Delsarte–Yudin bounds for 8 particles on a circle with the attractive–repulsive power law r⁶ − 10r²

N = 8 classical particles lie on the unit circle in ℝ², and r is the chord between two. The energy E sums r⁶ − 10r² over all 28 pairs, and E₀ is its minimum. Particles may coincide.

Bounds are rounded outwards (lower ones down, upper ones up). Gaps and the slack on the trial come from the printed bounds.

Write r⁶ − 10r² as f(t), with t = x·y = 1 − r²/2. For a pair at the angle θ put P_k(t) = cos kθ. By the addition theorem, each structure factor S_k = 1 + (1/4) Σ_pairs P_k(t) is a sum of squares. For h = Σ c_k P_k,
E = 32 c₀ − 4 h(1) + Σ_pairs (f − h) + 4 Σ_(k≥1) c_k S_k,
so E₀ ≥ 32 c₀ − 4 h(1) if h ≤ f and c₁, c₂, … ≥ 0. Numerically f = −10.0 P₁ + 12.0 P₂ − 2.00 P₃. The negative P₁ term rules out h = f.

Linear programs find h, and interval arithmetic proves h ≤ f. The dual optimum (uncertified) gives a particle w partners at each contact point t, and its first negative S_k shows the least degree worth trying next.
degree | t (w) with w ≥ 0.01 | f(t) | lower bound | next S_k ≤ −0.002 (k ≤ 30) | seconds
1 | 0.087 (7) | −12.172 | −341 | S₂ = −5.9 | 0.04
2 | 0.225 (4.2), 1 (2.8) | −11.776, 0 | −198.47 | S₇ = −0.43 | 0.02
7 | 0.174 (4.1), 1 (2.9) | −12.012, 0 | −198.19 | – | 0.04

The best of 300 descents puts the particles on 2 sites, to within r = 0.02: 2 sites holding 4. Pairs of sites lie at t = 0.087 (×1). Its S_k start 4.3, 0.061, 3.0, 7.8, 5.7, 0.54. Its verified energy gives −198.19 ≤ E₀ ≤ −194.74. Random positions average 0.0, so the correlation energy (the amount that the upper bound saves) is 194.7. Relative to the correlation energy, the gap is 75% at degree 1, 1.9% at 2 and 1.8% at 7.

A short certificate is exactly
h = −6.204 + 6.2 P₂,
with h ≤ f proved on 11 subintervals. It has h(1) = −0.004 against f(1) = 0, so E₀ ≥ −198.52. Its slack on the trial is 3.78. From unrounded values, S₂ supplies 40.0% of that. The table shares out the rest, assigning the trial's pairs to the nearest local minimum of f − h.
t | P₂ | f | h | pairs | share of slack
0.225 | −0.899 | −11.776 | −11.776 | 16 | 58.7%
1 | 1 | 0 | −0.004 | 12 | 1.3%

The same h gives E₀ ≥ −3.102N² + 0.002N for every N.
N | lower | trial's sites × occupancy | upper
6 | −111.66 | 2×3 | −109.54
7 | −151.99 | 1×4 + 1×3 | −146.05
8 | −198.52 | 2×4 | −194.74
9 | −251.25 | 1×5 + 1×4 | −243.43
10 | −310.18 | 2×5 | −304.29

Must particles come close? If all pairs have r ≥ r₀, h ≤ f is only needed there, and degree 30 gives E ≥ −197.90 for r₀ = 0.05, E ≥ −196.27 for r₀ = 0.1 and E ≥ −190.88 for r₀ = 0.2. The last exceeds the upper bound, so every ground state has a pair with r < 0.2.